Temple and Lehmann bounds for a Coulomb potential with a Gaussian core in the s wave

In the continuum in three dimensions, H = −½∇² + V(r) in atomic units, with V(r) = −1/r + 10e^(−r²). Bound the lowest level E with ℓ = 0, using N-term polynomials in r times r e^(−0.15r) or in r² times r e^(−0.0175r²) as reduced radial functions. Errors are relative to the binding energy.

Bounds are rounded outwards (lower ones down, upper ones up), and Temple's parameter ρ is rounded down. Errors and the gap come from the printed numbers.

Temple's bound, E ≥ ⟨H⟩ − σ²/(ρ − ⟨H⟩) with σ² = ⟨H²⟩ − ⟨H⟩², follows from (H − E)(H − ρ) ≥ 0. It needs a ρ above ⟨H⟩ and no higher than the rest of this sector's spectrum. Interval arithmetic shows V ≥ −0.0773 − 0.00124362/sinh²(0.21r) − 0.39089358 sech²(0.21r). That Pöschl–Teller potential, a constant plus ½[α²s(s − 1)/sinh²(αr) − α²b(b + 1) sech²(αr)] with α = 0.21, s = 0.94 and b = 3.74, adds ½[−α²(b − s − 2n)²] to that constant for n nodes. It therefore has its second level at −0.0773 + ½[−(0.21·0.8)²] ≈ −0.09141, so take ρ = −0.092. For reference, node counting gives −0.163241 < E < −0.163240. The tables give the N-term Ritz upper bound, that state's variance and Temple bound, and Lehmann's lower bound. Brackets give errors from the middle of the node count's interval.

For u = r e^(−0.15r), Hu/u = −0.85/r − 0.01125 + 10e^(−r²). ⟨1/r⟩ = 3/20 = 0.15 and ⟨e^(−r²)⟩ ≈ 0.00430689, so ⟨H⟩ ≈ −0.0956811. The square is 0.7225/r² + 0.019125/r + 0.0001265625 − 17e^(−r²)/r − 0.225e^(−r²) + 100e^(−2r²), so ⟨H²⟩ ≈ 0.03251 + 0.00287 + 0.00013 − 0.08879 − 0.00097 + 0.16731 ≈ 0.1131 and σ² ≈ 0.1039. Temple subtracts 0.1039/0.003681 ≈ 28.23.
With u normalized and ru added, the matrices of 1, H and H² are S ≈ [[1, 10], [10, 133.333]], H ≈ [[−0.0956811, −0.916731], [−0.916731, −9.44226]] and G ≈ [[0.113062, 0.155819], [0.155819, 0.906251]]. From the unrounded entries, Ritz's equation is λ² + 0.115953λ + 0.00189148 ≈ 0. Lehmann's bound, the best Temple bound in the span, is the root below ρ of det(G − ρH − λ(H − ρS)), here λ² + 28.2358λ + 0.114634 ≈ 0.
N | Ritz | its σ² | its Temple bound | Lehmann
1 | −0.09568 (41%) | 0.1039 | −28.4 (17300%) | −28.4 (17300%)
2 | −0.09631 (41%) | 0.1357 | −31.6 (19300%) | −28.3 (17200%)
3 | −0.10613 (35%) | 0.05972 | −4.34 (2560%) | −0.898 (450%)
4 | −0.120 (26%) | 0.0310 | −1.23 (653%) | −0.308 (89%)
6 | −0.1425 (13%) | 0.0146 | −0.432 (165%) | −0.281 (72%)
8 | −0.1540 (5.7%) | 0.0225 | −0.517 (217%) | −0.260 (59%)
At N = 8 (2.0 s), the Ritz state's innermost 1% of probability carries 90% of σ², and its outermost 1% carries 1%.

For u = r e^(−0.0175r²), Hu/u = −1/r + 0.0525 − 0.0006125r² + 10e^(−r²). ⟨1/r⟩ = 0.1√14/√π ≈ 0.2111004, ⟨r²⟩ = 300/7 ≈ 42.85714 and ⟨e^(−r²)⟩ = 7√161/14283 ≈ 0.006218585, so ⟨H⟩ ≈ −0.122665. The square is 1/r² − 0.105/r + 0.00275625 + 0.001225r − 0.0000643125r² + 0.00000037515625r⁴ − 20e^(−r²)/r + 1.05e^(−r²) − 0.01225r²e^(−r²) + 100e^(−2r²), so ⟨H²⟩ ≈ 0.0700000 − 0.0221655 + 0.0027563 + 0.0073885 − 0.0027563 + 0.0011484 − 0.1427732 + 0.0065295 − 0.0001104 + 0.2255566 ≈ 0.145574 and σ² ≈ 0.13053. Temple subtracts 0.13053/0.030665 ≈ 4.257.
Adding r²u gives S ≈ [[1, 42.8571], [42.8571, 3061.22]], H ≈ [[−0.122665, −5.56632], [−5.56632, −285.507]] and G ≈ [[0.145574, 0.840854], [0.840854, 33.7593]]. From the unrounded entries, Ritz's equation is λ² + 0.150184λ + 0.00329752 ≈ 0. Lehmann's is λ² + 0.126086λ − 0.356838 ≈ 0.
N | Ritz | its σ² | its Temple bound | Lehmann
1 | −0.12266 (25%) | 0.1305 | −4.38 (2580%) | −4.38 (2580%)
2 | −0.1234 (24%) | 0.102 | −3.38 (1970%) | −0.664 (307%)
3 | −0.1255 (23%) | 0.0828 | −2.60 (1490%) | −0.442 (171%)
4 | −0.1295 (21%) | 0.0641 | −1.84 (1030%) | −0.314 (92%)
6 | −0.13709 (16%) | 0.04466 | −1.128 (591%) | −0.267 (64%)
8 | −0.14328 (12%) | 0.03348 | −0.797 (388%) | −0.249 (53%)
At N = 8 (70 ms), the Ritz state's innermost 1% of probability carries 80% of σ², and its outermost 1% carries 1%. The node count's ρ = −0.0654 would take Lehmann's bound to −0.16349 (0.15%).

With ρ = −0.092, the tables give at best −0.249 ≤ E ≤ −0.1540, a gap of 58%.